Temple's bound as a function of the coupling for a three-term power-law potential in five dimensions

A particle in five dimensions has H = −∇² + V with V = −4/r + gP and P = r² − 4r (ħ²/2m = 1). E₀ is its lowest energy. Enclose E₀ by explicit functions of a small g ≥ 0.

Bounds are rounded outwards (lower ones down, upper ones up). Percentage gaps come from the rounded numbers as printed.

The ground state has no node, so work among radial states. Here ∇²ψ = ψ″ + 4ψ′/r, with weight r⁴.

At g = 0, φ = e^(−r) has energy −1 and the next level is −4/9. As
  P + 4 = r² − 4r + 4 = (r − 2)² ≥ 0
the next level stays at or above −4/9 − 4g. Averaging over the normalized φ², ⟨rⁿ⁺¹⟩/⟨rⁿ⟩ = (n + 5)/2, so ⟨r⟩ = 5/2, ⟨r²⟩ = 15/2, ⟨r³⟩ = 105/4, ⟨r⁴⟩ = 105, ⟨r⁵⟩ = 945/2, ⟨r⁶⟩ = 4725/2, ⟨r⁷⟩ = 51975/4, ⟨r⁸⟩ = 155925/2, ⟨r⁹⟩ = 2027025/4 and ⟨r¹⁰⟩ = 14189175/4. Then
  ⟨P⟩ = ⟨r² − 4r⟩ = 15/2 − 10 = −5/2
  ⟨P²⟩ = ⟨r⁴ − 8r³ + 16r²⟩ = 105 − 210 + 120 = 15
so for g < 10/27, Temple's inequality puts E₀ between η = −1 − 5g/2 and η − (35/4)g²/(5/9 − 3g/2).

The state ψ = (1 + gh)φ with h = −r³/6 + r²/4 + 5/2 has ⟨h⟩ = 0 and cancels the first order, leaving (H − η)ψ = g²Rφ with R = (P + 5/2)h = −r⁵/6 + 11r⁴/12 − 17r³/12 + 25r²/8 − 10r + 25/4. Here
  ⟨h²⟩ = ⟨r⁶/36 − r⁵/12 + r⁴/16 − 5r³/6 + 5r²/4 + 25/4⟩ = 525/8 − 315/8 + 105/16 − 175/8 + 75/8 + 25/4 = 425/16
  ⟨R⟩ = ⟨−r⁵/6 + 11r⁴/12 − 17r³/12 + 25r²/8 − 10r + 25/4⟩ = −315/4 + 385/4 − 595/16 + 375/16 − 25 + 25/4 = −15
  ⟨hR⟩ = ⟨r⁸/36 − 7r⁷/36 + 67r⁶/144 − 31r⁵/24 + 455r⁴/96 − 85r³/12 + 75r²/8 − 25r + 125/8⟩ = 17325/8 − 40425/16 + 35175/32 − 9765/16 + 15925/32 − 2975/16 + 1125/16 − 125/2 + 125/8 = 3705/8
  ⟨R²⟩ = ⟨r¹⁰/36 − 11r⁹/36 + 21r⁸/16 − 131r⁷/36 + 797r⁶/72 − 1405r⁵/48 + 9515r⁴/192 − 1925r³/24 + 2225r²/16 − 125r + 625/16⟩ = 1576575/16 − 2477475/16 + 3274425/32 − 756525/16 + 418425/16 − 442575/32 + 333025/64 − 67375/32 + 33375/32 − 625/2 + 625/16 = 955225/64
So the squared norm is N = 1 + 425g²/16, and the form of H − η is q = 3705g³/8 − 15g². With Δ = 5/9 − 3g/2, Temple's inequality reads (Δq − g⁴⟨R²⟩)/(ΔN − q) ≤ E₀ − η ≤ q/N while ΔN > q, that is
  (−25g²/3 + 6715g³/24 − 999685g⁴/64)/(5/9 − 3g/2 + 4285g²/144 − 16095g³/32) ≤ E₀ − η ≤ (3705g³/8 − 15g²)/(1 + 425g²/16)
Both sides start with the second-order term −15g².

The earlier formula gives the better lower bound at g = 1/43. At three couplings, the best bounds on E₀ and their gap as a share of the second-order term are
g | lower | upper | numerical (uncertified) | size of that term | gap
1/217 | −1.0118060 | −1.0117938 | −1.0118020 | 0.000319 | 3.8%
1/87 | −1.03049 | −1.03000 | −1.03025 | 0.00198 | 25%
1/43 | −1.0673 | −1.0603 | −1.0633 | 0.00811 | 86%